A four-state model of the kinetic energy of trans-nitrous acid, bounded by hand

trans-Nitrous acid, HONO, is a chain H–O–N–O′ with dihedral angle τ (0° is cis), with z pointing from O to N and H in the yz plane on the +y side. It has O–H = 0.97 Å, O–N = 1.40 Å, O′–N = 1.17 Å, ∠HON = 103°, ∠O′NO = 111° and τ = 180°. Take the Coulomb Hamiltonian Ĥ of 8 electrons (16 more are frozen) in 8 orbitals: 1a″² 9a′² 2a″² 10a′² of Hartree–Fock (RHF) in cc-pVDZ, and the span of their 4 most occupied MP2 natural virtuals. A is the kinetic energy, ½Σp² over the 8 active electrons (in Eh).

Keep only the RHF determinant Φ and the normalized parts 2a″ 10a′ → 3a″ 11a′ of ĤΦ, 2a″ → 4a″ of AΦ and 1a″² → 3a″² of ĤΦ. In that order, rounding defines a finite model. With rows separated by semicolons, the energy above Φ's, in 0.01 Eh, is
H = [0, 14, 0, 13; 14, 119, 6, 0; 0, 6, 139, 0; 13, 0, 0, 111],
and A = 18.379 + 0.1B, with
B = [0, 0, 26, 0; 0, 27, 0, 0; 26, 0, 13, 0; 0, 0, 0, 32].
Enclose ⟨B⟩ in the lowest eigenvector ψ of H, whose eigenvalue is E₀. Bounds are rounded outwards.

The bounds on s² and 2sΔ, and the second proof's energy U, are rounded up before they are used. Widths and the percentage come from the printed numbers.

Without its first row and column, H has Gershgorin discs that start at 119 − 6 = 113, 139 − 6 = 133 and 111. By interlacing, its second eigenvalue is at least β = 111. The discs of B give −26 ≤ B ≤ 39. A trial vector with mean energy U and variance σ² is within an angle of ψ whose sine s obeys s² ≤ σ²/(σ² + (β − U)²). If B has mean b and variance Δ² in it, splitting ψ along and across it gives b − 2sΔ − s²(b + 26) ≤ ⟨B⟩ ≤ b + 2sΔ + s²(39 − b).

Φ itself has U = b = 0, σ² = 14² + 13² = 365 and Δ² = 26² = 676. So s² ≤ 365/(365 + 111²) ≈ 0.0288, 2sΔ ≤ 8.83, and ⟨B⟩ lies in [−10, 10].

First-order perturbation theory gives (1, −14/119, 0/139, −13/111), and 20 times that rounds to v = (20, −2, 0, −2). Then v·v = 408, Hv = (−54, 42, −12, 38) and Bv = (0, −54, 520, −64), so U = −1240/408 ≈ −3.03922, σ² = 6268/408 − U² ≈ 6.1259, b = 236/408 ≈ 0.578 and Δ² = 277412/408 − b² ≈ 679.6. So s² ≤ 6.1259/(6.1259 + 114.039²) ≈ 0.000471, 2sΔ ≤ 1.14, and ⟨B⟩ lies in [−0.6, 1.8].

Correcting each entry but the first by its residual over H_ii − U gives (20, −2 − 35.9/122, 12/142, −2 − 31.9/114), and 5 times that rounds to v = (100, −11, 0, −11). Then v·v = 10242, Hv = (−297, 91, −66, 79) and Bv = (0, −297, 2600, −352), so U = −31570/10242 ≈ −3.082406, σ² = 107087/10242 − U² ≈ 0.95445, b = 7139/10242 ≈ 0.697 and Δ² = 6972113/10242 − b² ≈ 680.3. So s² ≤ 0.95445/(0.95445 + 114.082²) ≈ 7.34×10⁻⁵, 2sΔ ≤ 0.447, and ⟨B⟩ lies in [0.24, 1.15].

A second proof needs no gap. If H + λB − L is positive, its mean in ψ gives λ⟨B⟩ ≥ L − E₀ ≥ L − U, with U = −3.0824 from the last v. Each L is just under the lowest eigenvalue of H + λB, found numerically, at the best of 12 round λ of each sign. For λ = 0.05 and L = −3.0524 that matrix is [3.0524, 14, 1.3, 13; 14, 123.4024, 6, 0; 1.3, 6, 142.7024, 0; 13, 0, 0, 115.6524]. Eliminating from the last row up, exactly but shown rounded, leaves [1.59112, 14, 1.3; 14, 123.4024, 6; 1.3, 6, 142.7024], then [1.57928, 13.94534; 13.94534, 123.15013], and finally 1.57928 − 13.94534²/123.15013 ≈ 0.0001. All pivots are positive, so ⟨B⟩ ≥ (−3.0524 + 3.0824)/0.05 = 0.6.

For λ = −0.05 and L = −3.1523 that matrix is [3.1523, 14, −1.3, 13; 14, 120.8023, 6, 0; −1.3, 6, 141.5023, 0; 13, 0, 0, 112.5523]. Eliminating from the last row up, exactly but shown rounded, leaves [1.65078, 14, −1.3; 14, 120.8023, 6; −1.3, 6, 141.5023], then [1.63883, 14.05512; 14.05512, 120.54789], and finally 1.63883 − 14.05512²/120.54789 ≈ 9×10⁻⁵. All pivots are positive, so ⟨B⟩ ≤ (−3.1523 + 3.0824)/(−0.05) = 1.398.

The second proof's interval is 1.1 times narrower than the first proof's best. Together they put ⟨B⟩ in [0.6, 1.15], and this model's ⟨A⟩ in [18.439, 18.494] Eh. Diagonalization (uncertified) gives E₀ = −3.0900, a second eigenvalue of 112.1 against β = 111, and ⟨B⟩ = 0.998, of whose size the width is 55%. With all ¹A′ states of these orbitals, ⟨A⟩ would be 18.51; the bounds cover neither the truncation nor the rounding.